A spin-6 Bose gas with collision energies 4, 3, 3, 0, 3, 2, 5: bounds for all particle numbers

N bosons of spin f = 6 share one spatial mode, so each has 13 states. With n_F the number of pairs of total spin F = 0, 2, 4, 6, 8, 10, 12,
H = 4 n₀ + 3 n₂ + 3 n₄ + 3 n₈ + 2 n₁₀ + 5 n₁₂.
Bound the ground-state energy E_N for every N, and the energy per pair e = lim 2E_N/N².

Bounds are rounded outwards (lower ones down, upper ones up). Pair fractions are rounded to sum to 1.

The energy per pair is linear in the fractions x_F of pairs with each F, and any condensate bounds it from above. In one Zeeman state the x_F are squared Clebsch–Gordan coefficients, and the energies are about 5 for |6⟩, 3.565 for |5⟩, 3.568 for |4⟩, 2.739 for |3⟩, 3.063 for |2⟩, 3.118 for |1⟩ and 3.206 for |0⟩. The lowest has x = (0, 0, 0, 84/323, 24/133, 1485/7429, 1100/3059). Among all superpositions of two Zeeman states, the following have the two lowest interior minima. The state √p |5⟩ + √(1 − p) |0⟩ has at most (82/23) p² + 3.2063 (1 − p)² + 2.6817 p(1 − p), which is at most 2.356 at p = 0.456. The state √p |6⟩ + √(1 − p) |−3⟩ has at most 5 p² + 2.7392 (1 − p)² + 2.8225 p(1 − p), which is at most 2.381 at p = 0.27. Varying all 13 amplitudes gives e ≤ 1.923, with x ≈ (0.0769, 0, 0, 0.3746, 0, 0.3760, 0.1725).

For k = 1, …, 12, the rank-k multipole's square, N + 2 Σ R_k(F) n_F with the 6j symbol R_k(F) = 13{6 6 F; 6 6 k}, isn't negative. So G_k = Σ R_k(F) x_F ≥ −1/(N − 1), which tends to 0. Minimizing over the x_F under such conditions bounds e from below. Start from e ≥ 0 at x₆ = 1, and each time impose the violated one that gains most. Only the closest runners-up are named, and bounds come from the unrounded minima.
1. G₁ = (−42 x₀ − 39 x₂ − 32 x₄ − 21 x₆ − 6 x₈ + 13 x₁₀ + 36 x₁₂)/42 is −0.5 there. Imposing G₁ ≥ 0 gives e ≥ 1.235, at x₆ = 13/34 and x₁₀ = 21/34. In its place, G₈ (which was −0.33) would give 0.995, G₄ (which was −0.27) would give 0.843 and G₅ (which was −0.17) would give 0.680.
2. G₄ = (47124 x₀ + 17136 x₂ − 17297 x₄ − 12600 x₆ + 16542 x₈ − 1584 x₁₀ + 9801 x₁₂)/47124 is −0.123 there. Imposing G₄ ≥ 0 gives e ≥ 1.691, at x₀ ≈ 0.087, x₆ ≈ 0.241 and x₁₀ ≈ 0.672. In its place, G₂ (which was −0.27) would give 1.631, G₈ (which was −0.050) would give 1.396 and G₃ (which was −0.091) would give 1.340.
3. G₂ = (770 x₀ + 609 x₂ + 280 x₄ − 105 x₆ − 370 x₈ − 275 x₁₀ + 484 x₁₂)/770 is −0.186 there. Imposing G₂ ≥ 0 gives e ≥ 1.922, at x₀ ≈ 0.077, x₆ ≈ 0.375, x₁₀ ≈ 0.376 and x₁₂ ≈ 0.172. In its place, G₃ (which was −0.27) would give 1.798.
All 12 now hold. As Σ x_F = 1,
4 x₀ + 3 x₂ + 3 x₄ + 3 x₈ + 2 x₁₀ + 5 x₁₂ = 185634/96577 + (192483/96577) G₁ + (112452/39767) G₄ + (840415/676039) G₂ + (524589/572033) x₂ + (379648/119301) x₄ + (54085/55913) x₈,
so for every N, (185634/96577) N(N − 1) − (585640/96577) N ≤ 2E_N ≤ 1.923 N(N − 1).

Before rounding, the two sides agree within 10⁻⁵, so no condensate beats the best one found by more than that, while the mean over all pair states is 264/91. Unrounded, the best condensate has, for k ≤ 8, G₁ ≈ 0, G₂ ≈ 0, G₃ ≈ 0, G₄ ≈ 0, G₅ ≈ 0, G₆ ≈ 0.37, G₇ ≈ 0, G₈ ≈ 0.

At finite N, the bounds on E_N are:
N | ≥ (same certificate) | ≥ (linear program at this N) | ≤ (diagonalization) | ≤ (condensate)
4 | −0.6 | 2.4 | 6.5 | 11.6
5 | 4.0 | 6.1 | 12.9 | 19.3
6 | 10.6 | 11.5 | 19.6 | 28.9
8 | 29.5 | 29.5 | 42.9 | 53.9
9 | 41.9 | 41.9 | 56.6 | 69.3